Weighted clusters for the SU(4) Heisenberg model on a three-coordinated hexagonal net, J = (0.6, 0.5, 1)

SU(4) spins, each with four colours, sit on an infinite three-coordinated hexagonal net. Its 3D cell has twelve sites (A1 to A12), and A4(0,0,−1) is A4 shifted by (0,0,−1) cells. Each cell's 18 bonds form three symmetry classes:
class 1, J₁ = 0.6: A1–A4(0,0,−1), A2–A3, A5–A12, A6–A7, A8–A11, A9–A10 (making dimers)
class 2, J₂ = 0.5: A1–A2, A3–A4, A5–A6, A7–A12(0,0,−1), A8–A10(−1,0,0), A9–A11(1,0,1) (making dimers)
class 3, J₃ = 1: A1–A5, A2–A8, A3–A7(0,1,1), A4–A9, A6–A11(0,−1,0), A10–A12 (making dimers)
H = Σ J Pᵢⱼ counts each bond once. Pᵢⱼ swaps two sites' colours. Bound the ground-state energy per site, e.

Bounds are rounded outwards (lower ones down, upper ones up), and a tiny safety margin can shift even round values. Unless stated otherwise, gaps and percentages come from the printed numbers.

Let p₁, p₂, p₃ be the means of ⟨P⟩ over each class. Then e = 0.3 p₁ + 0.25 p₂ + 0.5 p₃. The contents of Young diagrams with at most four rows show p₁ ≥ −1 on a bond, p₂ ≥ −1 on a bond and p₃ ≥ −1 on a bond. Multiplying by 0.3, 0.25 and 0.5 and summing gives e ≥ −1.0500.

Any state bounds e from above. These repeat a unit along the given cell vectors, perhaps with commuting or disjoint gates on top, so that interval arithmetic can evaluate them on the infinite lattice.
optimized unit | repeated by | e ≤
twelve unentangled spins | (1,0,0) (0,1,0) (0,0,1) | 10⁻⁶
three 8-site clusters | (1,1,−1) (1,0,0) (0,1,1) | −0.5746
two 8-site and two 4-site clusters joined by nine 2-site gates | (1,0,0) (0,1,0) (0,0,2) | −0.5898

For Anderson's cluster bound, spread one cell's total couplings, 3.6 for p₁, 3 for p₂ and 6 for p₃, over the matching terms in a cluster, to make an operator W. Averaged over its symmetry copies, ⟨W⟩ = 12e in the ground state, so e ≥ λ/12 for its lowest eigenvalue λ. The weights can be tuned, and other terms added with weights that cancel over equivalent places, since neither changes that average. These are four of 28 clusters tried with tuned weights, each the best trade-off of bound and simplicity in its size range, except III, picked as a weaker contrast:
I, a class-3 bond with its four neighbours: A1, A5, A12, A4(0,0,−1), A2, A6
II, A1 with its three neighbours and four further sites: A1, A4(0,0,−1), A5, A2, A12, A9(0,0,−1), A3(0,0,−1), A6
III, a class-1 bond with its four neighbours and two further sites: A1, A4(0,0,−1), A5, A9(0,0,−1), A2, A3(0,0,−1), A6, A11(1,0,0)
IV, a class-1 bond with its four neighbours and four further sites: A1, A4(0,0,−1), A5, A9(0,0,−1), A2, A3(0,0,−1), A12, A10(0,0,−1), A6, A11(1,0,0)

The table has certified lower bounds on e, with the number of free weights in brackets. The gap is from a row's best bound to the best trial state's energy, relative to 0.8523, that state's depth below the infinite-temperature energy 0.2625.
cluster | sites | bonds by class | equal weights | tuned weights | added pair terms | added three-site terms | gap | seconds
I | 6 | 2+2+1 | −0.8310 | none free | none free | none free | 28% | 0.1
II | 8 | 2+3+2 | −0.8368 | −0.7886 (4) | −0.7666 (12) | −0.7649 (32) | 21% | 2
III | 8 | 1+4+2 | −0.8290 | −0.8241 (1) | −0.7966 (2) | −0.7951 (4) | 24% | 0.8
IV | 10 | 3+4+2 | −0.8357 | −0.7732 (2) | −0.7636 (6) | not run | 20% | 5
On IV, tuned weights close 25% of the gap from −0.8357 and added pair terms 3.9%.

Number the sites of IV from 1 to 10. Each row's terms share its weight evenly.
for | terms | equal weight | mean in a ground state of that W | tuned weight
p₁ | 1–2 | 1.2 | −0.134 | 2.6
p₁ | 3–7, 4–8 | 2.4 | −0.977 | 1
p₂ | 1–5, 2–6 | 1.5 | −0.495 | 2
p₂ | 3–9, 4–10 | 1.5 | −0.761 | 1
p₃ | 1–3, 2–4 | 6 | −0.940 | 6
Equal weights let p₁ be −0.977 on 3–7 but −0.134 on the equivalent 1–2. Tuning gives these two terms the weights 0.50 and 2.6, and both means become −0.595 in a mixture of the tuned W's lowest states. For the Young diagrams [3,3,2,2], [4,2,2,2], [3,3,3,1], [4,3,2,1], [5,2,2,1], W's lowest levels are −9.2820, −9.2780, −9.0779, −9.0116, −8.9851, and no other sector goes below the least of them. With these rounded weights, interval Cholesky factorization proves W ≥ −9.2821, so e ≥ −0.7736. The table's −0.7732 comes from a separate certificate, with the weights tuned to seven decimals.

That optimum still tells apart operators that the lattice makes equivalent. Added terms equalize the sets (a), (b) and (c) in turn, each the best of up to four tried, using three of the four further free weights.
set | added terms | mean just before its turn | weight
(a) | P on 1–9, 2–10 | −0.185 | 0.79
(a) | P on 3–5, 4–6 | −0.480 | −0.79
(b) | P on 1–10, 2–9 | 0.544 | −0.09
(b) | P on 5–7, 6–8 | 0.697 | 0.09
(c) | P on 1–6, 2–5 | 0.253 | 0.09
(c) | P on 7–9, 8–10 | 0.121 | −0.09
The five earlier weights are now 2.7, 0.9, 2.44, 0.56, 6. With this rounding, W ≥ −9.1626, so e ≥ −0.7636, a gain of 0.01. With unrounded weights, the three steps bring 87%, 9% and 4% of the gain.

So −0.7636 ≤ e ≤ −0.5898, which is 0.5898 to 0.7636 below the unentangled state's 0.
uncertified mean | optimum of cluster IV | best trial state | difference × coefficient in e
p₁ | −0.4306 | −0.6104 | −0.0539
p₂ | −0.6980 | 0.1246 | 0.2057
p₃ | −0.9197 | −0.8758 | 0.0220
The last column adds up to 0.1738, which is cluster IV's gap.

Retuning cluster II, without added terms, at other values of J₁ gives these bounds, beside its uncertified means:
J₁ | e ≥ | p₁ | p₂ | p₃
0 | −0.7501 | 0.25 | −1.00 | −1.00
0.2 | −0.7347 | 0.05 | −0.98 | −0.99
0.4 | −0.7435 | −0.25 | −0.87 | −0.95
0.8 | −0.8576 | −0.74 | −0.57 | −0.84
1 | −0.9350 | −0.80 | −0.52 | −0.80
1.4 | −1.1049 | −0.89 | −0.43 | −0.75
Used as a trial state at another J₁, the original ground state has energy e + (0.5 p₁)(J₁ − 0.6), which can't be below that row's bound. Since e ≤ −0.5898, J₁ = 0 gives p₁ ≤ (−0.7501 + 0.5898)/(−0.3) ≤ 0.535.